Onsager's bound for Pt⁴³⁺

In atomic units and in the continuum, 35 electrons around a fixed charge 78 have H = Σ (pᵢ²/2 − 78/rᵢ) + Σ 1/rᵢⱼ, with 595 pairs. Bound the lowest energy E.

Final and intermediate bounds are rounded outwards (lower ones down, upper ones up), with their coefficients rounded in the safe direction. Gaps and percentages come from the printed numbers.

1. Bare shells. The repulsion is positive and can be dropped. The levels −3042/n², with 2n² places each, fill as 2, 8, 18, 7, so E ≥ −3042·(2 + 8/4 + 18/9 + 7/16) = −156663/8 ≥ −19583.

2. Screened shells. Let v = δ/(e^(δr) − 1). Lowering the centrifugal 1/r² to v² + δv makes −78v solvable (Eckart), with levels −(78/n − nδ/2)²/2 for all ℓ < n. Once n²δ ≥ 156 a level counts as 0, which is higher. Their filled sum is at least
S = −(78 − δ/2)² − 4(39 − δ)² − 9(26 − 3δ/2)² = −18252 + 1092δ − 49δ²/2, if δ ≥ 39/4, which unbinds n = 4 and leaves 7 of the 35 at zero energy.
A cloud with potential Q(1/r − v) turns p²/2 − 78/r into Q/78 of the screened operator plus 1 − Q/78 of the bare one, and each is filled separately.

3. Onsager's inequality. The kernel (1 − e^(−μr))/r < 1/r is positive definite, and completing its square about a potential u(r)/r with u(0) = 0 gives Σ 1/rᵢⱼ ≥ Σ u(rᵢ)/rᵢ − ½∫(u′² + u″²/μ²)dr − 35μ/2. For u = Q(1 − rv) the integral term is Q²(δ + δ³/(5μ²))(15 − π²)/36, and (15 − π²)/36 < 1/7. The best μ/δ is near (4Q²/1225)^(1/3). Here and below, the rows show the best Q from a scan of integers, and a few others.
Q = 17, μ = 0.98δ: E ≥ (17/78)S − (61/78)·19583 − (289/7 + 289/(35·0.98²) + 35·0.98/2)δ ≥ −19293 + 170.9δ − 5.340δ², at least −17926 for δ = 16.
Q = 26, μ = 1.3δ: E ≥ (1/3)S − (2/3)·19583 − (676/7 + 676/(35·1.3²) + 35·1.3/2)δ ≥ −19140 + 233.2δ − 8.167δ², at least −17476 for δ = 14.
Q = 35, μ = 1.6δ: E ≥ (35/78)S − (43/78)·19583 − (1225/7 + 1225/(35·1.6²) + 35·1.6/2)δ ≥ −18986 + 273.3δ − 11.00δ², at least −17291 for δ = 12.
Q = 38, μ = 1.7δ: E ≥ (19/39)S − (20/39)·19583 − (1444/7 + 1444/(35·1.7²) + 35·1.7/2)δ ≥ −18935 + 281.6δ − 11.94δ², at least −17276 for δ = 12.

4. A trial state. For this bound, take the filling 1s² 2p⁶ 2s² 3d¹⁰ 3s² 3p⁶ 4f⁷, which needn't be the atom's own. Average over determinants and drop exchange. By Newton's theorem each pair repels by at most ⟨1/r⟩ of its later member, so each subshell sees a point charge Z* and can be hydrogenic. Within a nodeless one there is a further factor 1 − C(4n, 2n)/16ⁿ, at most 5/8 for 1s, 0.73 for 2p, 0.78 for 3d and 0.81 for 4f. Some combination of hydrogenic 2p and 3p is orthogonal to the 2p already chosen, and serves as 3p with energy at most −Z*²/18; likewise for 2s and 3s.
1s²: Z* = 78 − 5/16 = 77.6875, energy −2·77.6875²/2 ≤ −6035
2p⁶: Z* = 78 − 2 − 2.5·0.73 = 74.175, energy −6·74.175²/8 ≤ −4126
2s²: Z* = 78 − 8 − 0.5 = 69.5, energy −2·69.5²/8 ≤ −1207
3d¹⁰: Z* = 78 − 10 − 4.5·0.78 = 64.49, energy −10·64.49²/18 ≤ −2310
3s²: Z* = 78 − 20 − 0.5 = 57.5, energy −2·57.5²/18 ≤ −367
3p⁶: Z* = 78 − 22 − 2.5 = 53.5, energy −6·53.5²/18 ≤ −954
4f⁷: Z* = 78 − 28 − 3·0.81 = 47.57, energy −7·47.57²/32 ≤ −495
The sum gives E ≤ −15494.

Result: −17276 ≤ E ≤ −15494. Relative to the trial state's total binding, 15494, the gaps are 26.4% (no repulsion) and 11.5% (Onsager). Screening with Q = 38 closes 56.4% of the first gap.

Uncertified slack: at Q = 38 and δ = 12 the true one-particle levels are 1s² −2822.8, 2s² −567.2, 2p⁶ −561.6, 3s² −184.8, 3p⁶ −180.2, 3d¹⁰ −170.5, 4s² −80.8, 4p⁵ −78.0. They sum to about −13857, against (19/39)S − (20/39)·19583 ≈ −14269, so step 2 loses 412. A numerical mean field with exchange gives −16116, which is 622 below the trial bound. That leaves 748 of the gap 1782 to Onsager's step and that estimate's own error.

Second case. Onsager's bound for Nh⁷⁸⁺. 35 electrons around a fixed charge 113 have H = Σ (pᵢ²/2 − 113/rᵢ) + Σ 1/rᵢⱼ, with 595 pairs.

1. Bare shells. The levels −12769/(2n²), with 2n² places each, fill as 2, 8, 18, 7, so E ≥ −(12769/2)·(2 + 8/4 + 18/9 + 7/16) ≥ −41110.

2. Screened shells. Their filled sum is at least
S = −(113 − δ/2)² − 4(113/2 − δ)² − 9(113/3 − 3δ/2)² = −38307 + 1582δ − 49δ²/2, if δ ≥ 113/8, which unbinds n = 4 and leaves 7 of the 35 at zero energy.

3. One kernel for everything. The kernel w = 1/r − v has a positive Fourier transform (Mathieu's inequality), and w(0) = δ/2. So the w-energy of 35 unit charges and a central −Q, self-energies included, isn't negative: Σ 1/rᵢⱼ ≥ QΣ w(rᵢ) − (35 + Q²)δ/4.
Q = 17: E ≥ (17/113)S − (96/113)·41110 − (35/4 + 289/4)δ ≥ −40690 + 157δ − 3.686δ², at least −39020 for δ = 21.
Q = 23: E ≥ (23/113)S − (90/113)·41110 − (35/4 + 529/4)δ ≥ −40540 + 181δ − 4.987δ², at least −38900 for δ = 18.
Q = 35: E ≥ (35/113)S − (78/113)·41110 − (35/4 + 1225/4)δ ≥ −40250 + 175δ − 7.589δ², at least −39340 for δ = 15.

4. Onsager's inequality. The kernel (1 − e^(−μr))/r < 1/r is positive definite, and completing its square about a potential u(r)/r with u(0) = 0 gives Σ 1/rᵢⱼ ≥ Σ u(rᵢ)/rᵢ − ½∫(u′² + u″²/μ²)dr − 35μ/2. The best μ/δ is near (4Q²/1225)^(1/3).
Q = 17, μ = 0.98δ: E ≥ (17/113)S − (96/113)·41110 − (289/7 + 289/(35·0.98²) + 35·0.98/2)δ ≥ −40690 + 170.9δ − 3.686δ², at least −38710 for δ = 23.
Q = 26, μ = 1.3δ: E ≥ (26/113)S − (87/113)·41110 − (676/7 + 676/(35·1.3²) + 35·1.3/2)δ ≥ −40470 + 233.2δ − 5.638δ², at least −38060 for δ = 21.
Q = 35, μ = 1.6δ: E ≥ (35/113)S − (78/113)·41110 − (1225/7 + 1225/(35·1.6²) + 35·1.6/2)δ ≥ −40250 + 273.3δ − 7.589δ², at least −37790 for δ = 18.
Q = 38, μ = 1.7δ: E ≥ (38/113)S − (75/113)·41110 − (1444/7 + 1444/(35·1.7²) + 35·1.7/2)δ ≥ −40170 + 281.6δ − 8.239δ², at least −37770 for δ = 17.

5. A trial state.
1s²: Z* = 113 − 5/16 = 112.6875, energy −2·112.6875²/2 ≤ −12698
2p⁶: Z* = 113 − 2 − 2.5·0.73 = 109.175, energy −6·109.175²/8 ≤ −8939
2s²: Z* = 113 − 8 − 0.5 = 104.5, energy −2·104.5²/8 ≤ −2730
3d¹⁰: Z* = 113 − 10 − 4.5·0.78 = 99.49, energy −10·99.49²/18 ≤ −5499
3s²: Z* = 113 − 20 − 0.5 = 92.5, energy −2·92.5²/18 ≤ −950
3p⁶: Z* = 113 − 22 − 2.5 = 88.5, energy −6·88.5²/18 ≤ −2610
4f⁷: Z* = 113 − 28 − 3·0.81 = 82.57, energy −7·82.57²/32 ≤ −1491
The sum is −34917, and rounding up, E ≤ −34910.

Result: −37770 ≤ E ≤ −34910. Relative to the trial state's total binding, 34910, the gaps are 17.8% (no repulsion), 11.4% (Onsager, one kernel) and 8.2% (Onsager). Screening with Q = 38 closes 53.9% of the first gap.

Uncertified slack: at Q = 38 and δ = 17 the true one-particle levels are 1s² −6074, 2s² −1321, 2p⁶ −1313, 3s² −489, 3p⁶ −483, 3d¹⁰ −469, 4s² −238, 4p⁵ −234. They sum to about −32880, against (38/113)S − (75/113)·41110 ≈ −33504, so step 2 loses 624. A numerical mean field with exchange gives −35935, which is 1025 below the trial bound. That leaves 1211 of the gap 2860 to Onsager's step and that estimate's own error.